A ground-state bootstrap for a spin-½ chain with XX, XZ and ZX terms

Each site n ∈ ℤ has a spin ½, with Pauli matrices Xₙ, Yₙ, Zₙ, and

H = Σₙ [−XₙXₙ₊₁ + 2 (XₙZₙ₊₁ + ZₙXₙ₊₁)].

Without a trial state, bound ⟨ZₙXₙ₊₂⟩ and the energy per site, e, in every translation-invariant ground state.

Bounds are rounded outwards (lower ones down, upper ones up). Widths and percentages come from the printed bounds.

A ground state is stationary and no local operator A can lower its energy, so ⟨[H, A]⟩ = 0 and ⟨A†[H, A]⟩ ≥ 0. Here

[H, Xₙ] = 2i(2Xₙ₋₁Yₙ + 2YₙXₙ₊₁),
[H, Yₙ] = 2i(−2Xₙ₋₁Xₙ − Xₙ₋₁Zₙ + 2Zₙ₋₁Zₙ − 2XₙXₙ₊₁ − ZₙXₙ₊₁ + 2ZₙZₙ₊₁),
[H, Zₙ] = 2i(Xₙ₋₁Yₙ − 2Zₙ₋₁Yₙ + YₙXₙ₊₁ − 2YₙZₙ₊₁).

A semidefinite program over locally translation-invariant density matrices on three spins gives only ⟨ZₙXₙ₊₂⟩ ≥ −1. Each line adds one equation, or the real part of one inequality, rescaled and with its strings translated to the origin. It was picked for its gain and brevity, from up to 12 violated ones tried at that step. Its value at the previous optimum and the program's new bound follow. Any last steps that gained almost nothing are left out.
- A = 2Z₁ − iY₁X₂ + iY₁Z₂: ⟨12X₁X₂ − 17X₁Z₂ − 15Z₁X₂ − 4X₁X₃ + 4X₁Z₃ + 8Z₁X₃ − 8Z₁Z₃⟩ ≥ 12 (was −7.88), and now ⟨ZₙXₙ₊₂⟩ ≥ −0.640.
- A = X₁X₂ + Y₁Y₂ + Z₁Z₂: ⟨X₁X₂ − 2X₁Z₂ − 2Z₁X₂ − X₁X₃ + 2X₁Z₃ + 2Z₁X₃⟩ ≥ 0 (was −0.57), and now ⟨ZₙXₙ₊₂⟩ ≥ −0.610.

Starting afresh from ⟨ZₙXₙ₊₂⟩ ≤ 1:
- A = 2X₁ − iX₁Y₂ − 2iY₁X₂: ⟨X₁X₂ − 12X₁Z₂ − 2Y₁Y₂ − 18Z₁X₂ − 8X₁X₃ − 4X₁Z₃ − 4Z₁X₃⟩ ≥ 8 (was −3.88), and now ⟨ZₙXₙ₊₂⟩ ≤ 0.676.
- A = X₁X₂ − Y₁Y₂ + Z₁Z₂: ⟨X₁X₂ − 2X₁Z₂ − 2Z₁X₂ + X₁X₃ − 2X₁Z₃ − 2Z₁X₃⟩ ≥ 0 (was −0.44), and now ⟨ZₙXₙ₊₂⟩ ≤ 0.671.
- A = 2X₂ + Z₂ − 2iX₁Y₂: ⟨9X₁X₂ − 18X₁Z₂ − 10Z₁X₂ + 4Z₁Z₂ − 10X₁X₃ + 4X₁Z₃⟩ ≥ 10 (was 6.46), and now ⟨ZₙXₙ₊₂⟩ ≤ 0.652.
- A = 2Y₂ + iX₁X₂ + 2iZ₁X₂: ⟨12X₁X₂ − 11X₁Z₂ − 8Y₁Y₂ − 19Z₁X₂ − 4X₁X₃ − 8Z₁X₃⟩ ≥ 4 (was 3.28), and now ⟨ZₙXₙ₊₂⟩ ≤ 0.641.

Starting afresh from e ≤ 3.001:
- A = 2Y₂ + iX₁X₂ − iZ₁Z₂: ⟨5X₁X₂ − 14X₁Z₂ − 8Y₁Y₂ − 14Z₁X₂ − 4X₁X₃ + 2Z₁X₃ − 4Z₁Z₃⟩ ≥ 8 (was −28.33), and now e ≤ 0.053.
- A = 2Z₁ − X₂ + iY₁Z₂: ⟨5X₁X₂ − 8X₁Z₂ + 4Y₁Y₂ − 4Z₁X₂ + 2X₁Z₃ − 4Z₁Z₃⟩ ≥ 4 (was −3.70), and now e ≤ 0.014.
- A = X₁Z₂ − Y₁Y₂ + 2Z₁X₂: ⟨6X₁X₂ − 4X₁Z₂ − 10Z₁X₂ − 2Z₁Z₂ + 6X₁X₃ − 2X₁Z₃ − Z₁X₃ + 6Z₁Z₃⟩ ≥ 0 (was −12.24), and now e ≤ −0.623.

The state may be averaged over complex conjugation and over the Pauli strings that commute with H, which settles many equations. With the remaining ones that fit the window (for single strings A within it), and the inequalities of all A on k adjacent spins, the bounds are as follows. Widths are those of e, relative to the estimate |e| ≈ 2.80567 from the trial state below.

spins | k | equations | ⟨ZₙXₙ₊₂⟩ | e | width / |e| | time
3 | 2 | 1 | −0.565 to 0.566 | −3.001 to −1.374 | 58% | 0.06 s
4 | 3 | 14 | −0.415 to 0.253 | −3.001 to −1.960 | 37% | 0.3 s
5 | 3 | 40 | −0.378 to 0.139 | −2.866 to −2.077 | 28% | 0.5 s
6 | 3 | 200 | −0.363 to 0.072 | −2.866 to −2.201 | 24% | 9 s

A matrix-product state of bond dimension 32 has ⟨ZₙXₙ₊₂⟩ = −0.3422 and proves e ≤ −2.80567. On six spins:

conditions | ⟨ZₙXₙ₊₂⟩
equations only | −0.422 to 0.488
equations, k = 1 | −0.422 to 0.488
equations, k = 2 | −0.418 to 0.224
equations, k = 3 | −0.363 to 0.072
e ≤ −2.80567 only | −0.432 to −0.084
equations, k = 3, e ≤ −2.80567 | −0.358 to −0.223

The interval from commutators, of width 0.435, is 1.3 times wider than the one from the trial energy, of width 0.348. On six spins positivity alone gives e ≥ −2.866, and commutators add nothing to these digits. Without a trial state, the best bounds are −0.363 ≤ ⟨ZₙXₙ₊₂⟩ ≤ 0.072 and −2.866 ≤ e ≤ −2.201. They come from the first table's row for six spins. The programs' certificates are not printed.